Weighted clusters for the SU(3) Heisenberg model on a bond-depleted checkerboard lattice, J = (1, 1, 1, 1)

SU(3) spins, each with three colours, sit on an infinite checkerboard lattice with 1/3 of its bonds removed. Its 2D cell has eight sites (A1 to A4, B1 to B4), and B4(0,1) is B4 shifted by (0,1) cells. Each cell's 16 bonds form four symmetry classes:
class 1, J₁ = 1: A1–A2, A1–A3, A2–A4, A3–A4 (making squares)
class 2, J₂ = 1: A1–B1, A2–B3, A3–B4, A4–B2 (making dimers)
class 3, J₃ = 1: A1–B4, A2–B1, A3–B2, A4–B3 (making dimers)
class 4, J₄ = 1: A1–B4(0,1), A2–B1(1,0), A3–B2(−1,0), A4–B3(0,−1) (making dimers)
H = Σ J Pᵢⱼ counts each bond once. Pᵢⱼ swaps two sites' colours. Bound the ground-state energy per site, e.

Bounds are rounded outwards (lower ones down, upper ones up). Unless stated otherwise, gaps and percentages come from the printed numbers.

Let p₁, p₂, p₃, p₄ be the means of ⟨P⟩ over each class. Then e = 0.5 p₁ + 0.5 p₂ + 0.5 p₃ + 0.5 p₄. The contents of Young diagrams with at most three rows show p₁ + p₂ + p₃ + p₄ ≥ −2 on a four-arm star (A1, A2, B1, B4, B4(0,1)). Multiplying by 0.5 gives e ≥ −1.0000.

Any state bounds e from above. These repeat a unit along the given cell vectors, perhaps with commuting or disjoint gates on top, so that interval arithmetic can evaluate them on the infinite lattice.
optimized unit | repeated by | e ≤
eight unentangled spins | (1,0) (0,1) | 10⁻⁶
two 8-site clusters | (1,1) (1,−1) | −0.5958
two 8-site clusters joined by eight 2-site gates | (1,1) (1,−1) | −0.6512

For Anderson's cluster bound, spread one cell's total couplings, 4 for p₁, 4 for p₂, 4 for p₃ and 4 for p₄, over the matching terms in a cluster, to make an operator W. Averaged over its symmetry copies, ⟨W⟩ = 8e in the ground state, so e ≥ λ/8 for its lowest eigenvalue λ. The weights can be tuned, and other terms added with weights that cancel over equivalent places, since neither changes that average. These are five of 38 clusters tried with tuned weights, each the best trade-off of bound and simplicity in its size range, except III, picked as a weaker contrast:
I, A1 with its five neighbours: A1, A2, B1, A3, B4, B4(0,1)
II, A1 with its five neighbours and two further sites: A1, A2, B1, A3, B4, B4(0,1), A4, A2(−1,0)
III, a hexagon with two of its ten neighbours: A1, A2, B3, A4(0,1), A3(0,1), B4(0,1), A4, A1(0,1)
IV, a class-4 bond with its six neighbours and one further site: A1, B4(0,1), A2, B1, A3, B4, A3(0,1), A1(0,1), A4
V, A1 with its five neighbours and five further sites: A1, A2, B1, A3, B4, B4(0,1), A4, B3, B2, A3(0,1), A1(0,1)

The table has certified lower bounds on e, with the number of free weights in brackets. The gap is from a row's best bound to the best trial state's energy, relative to 1.3179, that state's depth below the infinite-temperature energy 2/3.
cluster | sites | bonds by class | equal weights | tuned weights | added pair terms | added three-site terms | gap | seconds
I | 6 | 2+2+2+1 | −1.1124 | −0.8989 (3) | none free | −0.8989 (4) | 19% | 0.4
II | 8 | 4+2+2+2 | −1.1404 | −0.8922 (6) | −0.8894 (9) | −0.8847 (18) | 18% | 1
III | 8 | 4+2+2+2 | −1.2610 | −1.2209 (1) | none free | none free | 43% | 0.5
IV | 9 | 5+3+3+1 | −1.2335 | −0.8755 (8) | −0.8703 (12) | −0.8582 (24) | 16% | 2
V | 11 | 5+5+5+1 | −1.0876 | −0.8714 (12) | −0.8610 (26) | not run | 16% | 11
On IV, tuned weights close 61% of the gap from −1.2335, added pair terms 0.89% and added three-site terms 2.1%. The 6 sites of I beat the 8 of III by 0.322.

Number the sites of IV from 1 to 9. Each row's terms share its weight evenly.
for | terms | equal weight | mean in a ground state of that W | tuned weight
p₁ | 1–3 | 0.8 | −0.178 | 2.074
p₁ | 1–5 | 0.8 | −0.178 | 2.074
p₁ | 3–9 | 0.8 | −0.612 | 0
p₁ | 5–9 | 0.8 | −0.612 | 0
p₁ | 7–8 | 0.8 | −1.000 | −0.148
p₂ | 1–4 | 4/3 | −0.417 | 3.306
p₂ | 2–7 | 4/3 | −0.675 | 0.53
p₂ | 5–6 | 4/3 | −0.965 | 0.164
p₃ | 1–6 | 4/3 | −0.417 | 3.306
p₃ | 2–8 | 4/3 | −0.675 | 0.53
p₃ | 3–4 | 4/3 | −0.965 | 0.164
p₄ | 1–2 | 4 | −0.580 | 4
Equal weights let p₁ be −1.000 on 7–8 but −0.178 on the equivalent 1–5. Tuning gives these two terms the weights −0.15 and 2.1, and both means become −0.152 in a mixture of the tuned W's lowest states. For the Young diagrams [4,3,2], [5,2,2], [3,3,3], [4,4,1], [5,3,1], W's lowest levels are −7.0049, −7.0049, −7.0038, −7.0026, −7.0026, and no other sector goes below the least of them. With these rounded weights, interval Cholesky factorization proves W ≥ −7.0049, so e ≥ −0.8757. The table's −0.8755 comes from a separate certificate, with the weights tuned to seven decimals.

That optimum still tells apart operators that the lattice makes equivalent. Added terms equalize the sets (a), (b) and (c) in turn, each the best of up to four tried, using three of the four further free weights.
set | added terms | mean just before its turn | weight
(a) | P on 4–5 | 0.693 | 0.08
(a) | P on 6–9 | 0.049 | −0.08
(b) | P on 1–9 | 0.413 | −0.098
(b) | P on 3–5 | 0.593 | 0.098
(c) | P on 3–6 | 0.593 | 0.08
(c) | P on 4–9 | 0.405 | −0.08
The twelve earlier weights are now 2.058, 2.057, 0.027, 0.027, −0.169, 3.226, 0.634, 0.14, 3.226, 0.634, 0.14, 4. With this rounding, W ≥ −6.9636, so e ≥ −0.8705, a gain of 0.0052. With unrounded weights, the three steps bring 60%, 22% and 18% of the gain. The table's −0.8703 comes from a separate certificate, with all twelve free weights tuned to seven decimals.

The best lower bound is the table's entry for IV with added three-site terms, whose certificate isn't printed. So −0.8582 ≤ e ≤ −0.6512, which is 0.6512 to 0.8582 below the unentangled state's 0.
uncertified mean | optimum of cluster IV | best trial state | difference × coefficient in e
p₁ | −0.1684 | −0.4404 | −0.1360
p₂ | −0.5393 | −0.4074 | 0.0660
p₃ | −0.5355 | −0.4074 | 0.0641
p₄ | −0.4730 | −0.0474 | 0.2128
The last column adds up to 0.2069, which differs from cluster IV's gap of 0.2070 owing to rounding.

Retuning cluster IV, without added terms, at other values of J₄ gives these bounds, beside its uncertified means:
J₄ | e ≥ | p₁ | p₂ | p₃ | p₄
0.25 | −0.8105 | −0.20 | −0.72 | −0.72 | 0.10
0.5 | −0.8099 | −0.19 | −0.69 | −0.69 | −0.09
0.75 | −0.8320 | −0.18 | −0.65 | −0.65 | −0.26
1.25 | −0.9413 | −0.15 | −0.46 | −0.46 | −0.65
1.5 | −1.0277 | −0.13 | −0.41 | −0.41 | −0.73
2 | −1.2241 | −0.10 | −0.35 | −0.35 | −0.83
Used as a trial state at another J₄, the original ground state has energy e + (0.5 p₄)(J₄ − 1), which can't be below that row's bound. Since e ≤ −0.6512, J₄ = 0.25 gives p₄ ≤ (−0.8105 + 0.6512)/(−0.375) ≤ 0.425.